Frustrating spins 1/2 on a square cupola

All 12 sites have spin s = 1/2. H = Σ J Sᵢ·Sⱼ over 20 bonds:
J = 1 on 1–8, 1–9, 2–3, 2–9, 3–10, 4–5, 4–10, 5–11, 6–7, 6–11, 7–12, 8–12, 9–10, 9–12, 10–11, 11–12
J = x on 1–2, 3–4, 5–6, 7–8
As x rises from 0, bound the first point x* at which the ground state's total spin changes.

Bounds are rounded outwards (lower ones down, upper ones up), and the intercepts and slopes of the states' lines are rounded up.

Write H = A + xB. For x ≤ 0, Lieb–Mattis applies to the sublattices {1,2,5,6,10,12} and {3,4,7,8,9,11}, of spins 6×1/2 = 3 and 6×1/2 = 3, so S = 0. Let E be the lowest energy with S = 0, and F that of the other 6 sectors. Certified diagonalization (<0.1 s) gives, at x = 0:
S | multiplets | energy ≥ | slope ⟨B⟩ ≤
0 | 132 | −6.425 | 0.588
1 | 297 | −5.872 | 0.720
2 | 275 | −4.854 | 0.892
3 | 154 | −3.506 | 0.973
The 3 sectors left out have energy ≥ −1.795.

Split B into solvable pieces:
  S₁·S₂ ≥ −(1/2)×(1/2 + 1) = −0.75; likewise S₃·S₄, S₅·S₆ and S₇·S₈
So B ≥ −4×0.75 = −3. By Weyl, F ≥ −5.872 − 3x while E's state at x = 0 gives E ≤ −6.424 + 0.588x, so x* ≥ 0.552/3.588 ≥ 0.153.

E and F are concave, so they lie above their chords and below their states' lines ⟨A⟩ + x⟨B⟩. The spin holds while one of E's lines is under F's chords, and has changed once one of F's lines is under E's chords.
x = 2: E ≥ −8.258 with line −2.673 − 2.791x, and F ≥ −7.257 (S = 1) with line −1.681 − 2.787x.
  −6.424 + 0.588x minus F's chord is −0.552 at 0 and 2.009 at 2, so x* ≥ 2×0.552/2.561 ≥ 0.43.
x = 1: E ≥ −6.235 with line −5.712 − 0.522x, and F ≥ −5.583 (S = 1) with line −4.391 − 1.19x.
  [0, 1] is safe: at worst, where two of E's lines meet at 0.712/1.11, −6.046 < −5.687.
  [1, 2] is safe: at worst, where two of E's lines meet at 3.039/2.269, −6.411 < −6.152.

So S = 0 for every x up to 2, and x* is larger, if it exists. Classical spins start to cant near 0.500. Further diagonalization finds a ground state with S = 0 at x = 3, 5 and 10.